Heat-bath dynamics of the Blume–Emery–Griffiths chain

Each site of an infinite chain has a spin +, 0 or −. A configuration's weight has a factor 3 for each bond ++ or −−, 1/4 for each bond +− or −+ and 1/2 for each spin 0. At rate 1 each site is redrawn given all the others. Bound the generator's gap Δ in equilibrium.

All bounds are rounded outwards (lower ones down, upper ones up). The percentage width comes from the printed bounds, as does the factor after “at least”, which is rounded down.

Minus the generator is H = Σhᵢ, with projectors hᵢ = 1 − (conditional average over site i). In each context, with a dot for that site, the odds of +:0:− are
144:8:1 in +·+
12:2:1 in +·0 0·+
3:2:3 in +·− −·+
2:1:2 in 0·0
1:2:12 in 0·− −·0
1:8:144 in −·−

Path coupling gives Δ ≥ κ if a one-site difference between two copies always heals faster, by κ, than it spreads. The difference heals at rate 1, and spreads at the total variation by which it shifts a neighbour's law. When the site beyond is +, 0, −, that is:
difference | either side | worst total
+/0 | 12/85, 2/5, 17/40 | 17/20
+/− | 77/136, 11/15, 77/136 | 22/15
0/− | 17/40, 2/5, 12/85 | 17/20
So κ = 1 − 22/15 = −7/15, which fails.

On 2 free sites (in parentheses) between fixed ones, the nonzero blocks of H are
+(++,+0,+−,0+,00,0−,−+,−0,−−)+ (and 1 more with this spectrum): characteristic polynomial x(x − 2)⁴(6120x² − 9489x + 3479)(6120x² − 14991x + 8981), eigenvalues 0, 0.595, 0.956, 1.04, 1.41, …
+(++,+0,+−,0+,00,0−,−+,−0,−−)0 (and 3 more with this spectrum): eigenvalues 0, 0.418, 0.949, 1.05, 1.58, …
+(++,+0,+−,0+,00,0−,−+,−0,−−)− (and 1 more with this spectrum): characteristic polynomial x(x − 2)⁴(6120x² − 9271x + 3041)(6120x² − 15209x + 8979), eigenvalues 0, 0.480, 0.965, 1.03, 1.52, …
0(++,+0,+−,0+,00,0−,−+,−0,−−)0: [[6,−2,−1,−2,0,0,−1,0,0], [−12,22,−1,0,−3,0,0,−6,0], [−12,−2,28,0,0,−2,0,0,−12], [−12,0,0,22,−3,−6,−1,0,0], [0,−6,0,−6,24,−6,0,−6,0], [0,0,−1,−6,−3,22,0,0,−12], [−12,0,0,−2,0,0,28,−2,−12], [0,−6,0,0,−3,0,−1,22,−12], [0,0,−1,0,0,−2,−1,−2,6]]/15, eigenvalues 0, 4/15, 14/15, 16/15, 26/15, …

The transfer matrix on +, 0, − is [[12,2,1], [4,2,4], [1,2,12]]/4. From (4x − 11)(8x² − 30x + 5) = 0 its top eigenvalue is (15 + √185)/8, with left vector (1, 0.3252, 1) and right (1, 0.6504, 1). Unrounded, these give P(++) = 0.379, P(+0) = 0.0411, P(+−) = 0.0316, P(0+) = 0.0411, P(00) = 0.0134, P(0−) = 0.0411, P(−+) = 0.0316, P(−0) = 0.0411, P(−−) = 0.379, which add up to 1 before rounding.

Upper bounds. A test function Σₓe^(ikx)uₓ gives Δ ≤ f/S, its Dirichlet form over its variance, per site. Below, [w] is 1 where the string w occurs and 0 elsewhere. For u = spin at k = 0, f sums probability × rate × |change|² over one direction of each move that contributes: +(0→+)+ 0.01769 × 16/17 × 1; +(0→+)0 0.005752 × 4/5 × 1; +(0→+)− 0.01769 × 3/8 × 1; +(−→+)+ 0.002211 × 16/17 × 4; +(−→+)0 0.002876 × 4/5 × 4; +(−→+)− 0.02653 × 3/8 × 4; +(−→0)+ 0.002211 × 8/153 × 1; +(−→0)0 0.002876 × 2/15 × 1; +(−→0)− 0.02653 × 1/4 × 1; 0(0→+)+ 0.005752 × 4/5 × 1; 0(0→+)0 0.001870 × 2/5 × 1; 0(0→+)− 0.005752 × 1/15 × 1; 0(−→+)+ 0.002876 × 4/5 × 4; 0(−→+)0 0.003741 × 2/5 × 4; 0(−→+)− 0.03451 × 1/15 × 4; 0(−→0)+ 0.002876 × 2/15 × 1; 0(−→0)0 0.003741 × 1/5 × 1; 0(−→0)− 0.03451 × 2/15 × 1; −(0→+)+ 0.01769 × 3/8 × 1; −(0→+)0 0.005752 × 1/15 × 1; −(0→+)− 0.01769 × 1/153 × 1; −(−→+)+ 0.02653 × 3/8 × 4; −(−→+)0 0.03451 × 1/15 × 4; −(−→+)− 0.3184 × 1/153 × 4; −(−→0)+ 0.02653 × 1/4 × 1; −(−→0)0 0.03451 × 2/15 × 1; −(−→0)− 0.3184 × 8/153 × 1. S is the Fourier sum of the covariances at all distances, and both come from unrounded values. The best few distinct bounds from each length of string, with k the best multiple of π/2 or π/3 for each u:
u | mean | covariance at distance 0, 1, … | k | S | f | Δ ≤
spin | 0 | 0.904, 0.696, 0.535 | 0 | 6.93 | 0.221 | 0.0319
[+] | 0.452 | 0.248, 0.175, 0.134 | 0 | 1.757 | 0.07551 | 0.0430
[0] | 0.0956 | 0.0865, 0.00423, 0.000207 | 0 | 0.0954 | 0.0815 | 0.855
[+] − [0] | 0.357 | 0.421, 0.183, 0.134 | 0 | 1.95 | 0.239 | 0.123
[++] | 0.379 | 0.235, 0.174, 0.123 | 0 | 1.647 | 0.1219 | 0.0741
[+−] | 0.0316 | 0.0306, −0.00100, −0.000845 | π/3 | 0.03144 | 0.03298 | 1.05
[+++] | 0.318 | 0.217, 0.166, 0.123 | 0 | 1.542 | 0.1788 | 0.116
[++0] | 0.0345 | 0.0333, −0.00119, −0.00119 | 0 | 0.0284 | 0.0299 | 1.06
Optimizing u on 2, 3, 4, 5 sites (6, 18, 54, 162 parameters, 0.1 s) gives Δ ≤ 0.0311, 0.0301, 0.0300, 0.0300 at k = 0.

Lower bounds. Let εₘ be the least nonzero level of m consecutive terms with the worst fixed boundary. Terms more than 1 apart commute, so their products are ≥ 0, and ‖h‖ ≤ 1. Squaring the block and adding its translates, as Knabe did, then gives Δ ≥ (mεₘ − 1)/(m − 1), which no length below makes positive. More flexibly, a semidefinite program makes Σᵢⱼhᵢhⱼ/(m − |i − j|) − γΣhᵢ/m + Y⊗1 − 1⊗Y ≥ 0 on the block, where Y acts on the excited states of m − 1 terms, within each class of strings that they connect. Over all translates Y cancels and only distant products are missing, so H² ≥ γH and Δ ≥ γ.
m | largest matrix | εₘ ≥ | that boundary | unknowns in Y | γ | seconds
2 | 9 | 4/15 | 0…0 | 27 | fails (≈ −0.044) | 0.01
3 | 27 | 0.1429 | 0…0 | 324 | 0.0159 | 0.08
4 | 81 | 0.1009 | 0…0 | 3159 | 0.0262 | 7
5 | 243 | 0.0804 | 0…0 | – | not run | 0.2

What mattered at m = 3. Each version of that inequality is limited by a worst block state (uncertified), whose products at distance 0, 1, … add up to about the best γ, in units of its energy. With Y = 0 it has 24.6, 50.8, 24.6% of its energy on successive terms, whereas Y forces equal shares.
version | % of its energy in the leading contexts | products by distance | γ
Y = 0 | 0·0: 16, +·0: 14, 0·+: 14, 0·−: 14, the rest: 42 | 1.000, −1.291, 0.019 | none
no products beyond distance 1 | +·−: 15.9, −·+: 15.9, +·+: 11.5, −·−: 11.5, the rest: 45.2 | 1.000, −1.030 | none
full | +·−: 33, −·+: 33, +·0: 6, 0·+: 6, the rest: 22 | 1.0000, −0.9866, 0.0026 | 0.0159

So 0.0262 ≤ Δ ≤ 0.0300, a width of 13% of the upper bound. The level ε₅ exceeds Δ by a factor of at least 2.6.